Is there a gap in a qutrit chain with the moves 10 ↔ 12 and 20 ↔ 22?

Each site of an infinite chain has the states |0⟩, |1⟩, |2⟩, and H = Σhᵢ, where hᵢ acts on 2 consecutive sites as 3P₁ + P₂, with orthogonal projectors on
P₁: 3|10⟩ − |12⟩
P₂: 3|20⟩ − |22⟩
Bound Δ, the infimum of the positive spectrum over all finite defects and domain walls between zero-energy states.

All bounds are rounded outwards (lower ones down, upper ones up). The percentage width comes from the printed bounds, as does the percentage after “at least”, which is rounded down.

The moves conserve the count N(1). Up to period 3, the repeating patterns on which no term acts are 0 and 1.

Upper bounds. H maps a finite defect in such patterns only to other shapes and positions of it, and any positive level among these is at least Δ. A search of hundreds of defects for low levels gave these examples:
- …111 00 111…, …111 20 111…, …111 22 111… and …111 02 111… form a closed class, which stays in place. On it 10H = [[27,−9,0,0], [−9,12,−3,0], [0,−3,4,−9], [0,0,−9,27]]. Here there is 1 zero mode, and the next level is (20 − √130)/10 ≤ 0.8599.
- …000 200 111…, …000 220 111…, …000 222 111… and …000 202 111… form a closed class, which stays in place. On it 10H = [[9,−3,0,0], [−3,10,−3,0], [0,−3,2,−3], [0,0,−3,9]]. Here there is 1 zero mode, and the next level is (10 − √10)/10 ≤ 0.6838.
- …000 200000 111… belongs to a closed class of 32 shapes, which stays in place. Here there is 1 zero mode, and the next level is at most 0.4867.
- …000 2 000… reaches more than 1000 shapes. Keeping 3, 10, 40, 200, 1000 of them, always adding the narrowest neighbour (widths up to 3, 5, 7, 9, 11), and minimizing ⟨H²⟩/⟨H⟩, which ignores zero modes, gives Δ ≤ 0.602, 0.505, 0.465, 0.446, 0.437.

On 3 sites, h₁+h₂ splits the strings on which it acts into connected classes:
010 012 (and 3 more with this spectrum): [[27,−9], [−9,3]]/10, eigenvalues 0, 3
020 022 (and 1 more with this spectrum): [[9,−3], [−3,1]]/10, eigenvalues 0, 1
100 102 120 122: [[27,0,−9,0], [0,27,0,−9], [−9,0,12,−3], [0,−9,−3,4]]/10, characteristic polynomial x(x − 3)(10x² − 40x + 27), eigenvalues 0, (20 − √130)/10, 3, (20 + √130)/10
200 202 220 222: [[9,0,−3,0], [0,9,0,−3], [−3,0,10,−3], [0,−3,−3,2]]/10, characteristic polynomial x(x − 1)(10x² − 20x + 9), eigenvalues 0, (10 − √10)/10, 1, (10 + √10)/10

A short certificate, checked exactly, is M = {h₁,h₂} + ΣᵢΣ_P aᵢ(P) g(P) Pᵢ ≥ 0, where h = Σg(P) P:
projector | g | a₁, a₂ | g − Σa
P₁ | 3 | 1.8, 0.84 | 0.36
P₂ | 1 | 0.3, 0.34 | 0.36
The anticommutators have total weight 1 at distance 1, as in H², and farther terms commute and have products ≥ 0. So the translates of M add up to at most H² − 0.36H, and Δ ≥ 0.36. On each class of connected states on which a term acts, M is
010 012 (and 2 more with this spectrum): [[567,−189], [−189,63]]/250, eigenvalues 0, 63/25
020 022: [[153,−51], [−51,17]]/500, eigenvalues 0, 17/50
100 102 120 122: [[2430,0,−1215,135], [0,2430,135,−855], [−1215,135,693,−141], [135,−855,−141,317]]/500, characteristic polynomial x(5x − 27)(1250x² − 7925x + 1053), eigenvalues 0, 0.136, 27/5, 6.20
101 121: [[243,−81], [−81,27]]/50, eigenvalues 0, 27/5
200 202 220 222: [[135,0,−180,45], [0,135,45,−60], [−180,45,258,−81], [45,−60,−81,42]]/500, characteristic polynomial x(10x − 3)(5000x² − 4200x + 9), eigenvalues 0, 0.00215, 3/10, 0.838
201 221: [[27,−9], [−9,3]]/100, eigenvalues 0, 3/10

Lower bounds. Let εₘ be the least nonzero level of m consecutive terms with open ends. Terms more than 1 apart commute, so their products are ≥ 0, and ‖h‖ ≤ 3. Squaring the block and adding its translates, as Knabe did, then gives Δ ≥ (mεₘ − 3)/(m − 1). Gosset and Mozgunov's weights j(m + 1 − j) on the terms give (75/77)(ε₈ − 1/5) at m = 8. More flexibly, a semidefinite program makes Σᵢⱼhᵢhⱼ/(m − |i − j|) − γΣhᵢ/m + Y⊗1 − 1⊗Y ≥ 0 on the block, where Y acts on the excited states of m − 1 terms, within each class of strings that they connect. Over all translates Y cancels and only distant products are missing, so H² ≥ γH and Δ ≥ γ.
m | largest matrix | εₘ ≥ | in the class of | Knabe | Gosset–Mozgunov | unknowns in Y | γ | seconds
2 | 4 | 0.6837 | 200 | none | none | 2 | 0.367 | 0.02
3 | 8 | 0.5686 | 2000 | none | none | 18 | 0.413 | 0.05
4 | 16 | 0.5157 | 20000 | none | none | 116 | 0.416 | 0.2
5 | 32 | 0.4866 | 200000 | none | 0.0634 | 660 | 0.417 | 0.6
6 | 64 | 0.4689 | 2000000 | none | 0.152 | 3542 | 0.417 | 9.8
7 | 128 | 0.4573 | 20000000 | 0.0335 | 0.2073 | – | not run | 0.3
8 | 256 | 0.4492 | 200000000 | 0.0848 | 0.242 | – | not run | 0.9

What mattered at m = 5. Each version of that inequality is limited by a worst block state (uncertified), whose products at distance 0, 1, … add up to about the best γ, in units of its energy. With Y = 0 it has 9, 25, 32, 25, 9% of its energy on successive terms, whereas Y forces equal shares.
version | % of its energy in the leading parts of h | products by distance | γ
Y = 0 | P₂: 100 | 1.000, −0.647, 0.008, 0.0003, ≈0 | 0.361
no products beyond distance 1 | P₂: 100 | 1.000, −0.610 | 0.390
full | P₂: 100 | 1.000, −0.591, 0.008, 0.001, 0.0001 | 0.417

So 0.417 ≤ Δ ≤ 0.437, a width of 4.6% of the upper bound. The level ε₈ exceeds Δ by at least 2.7%.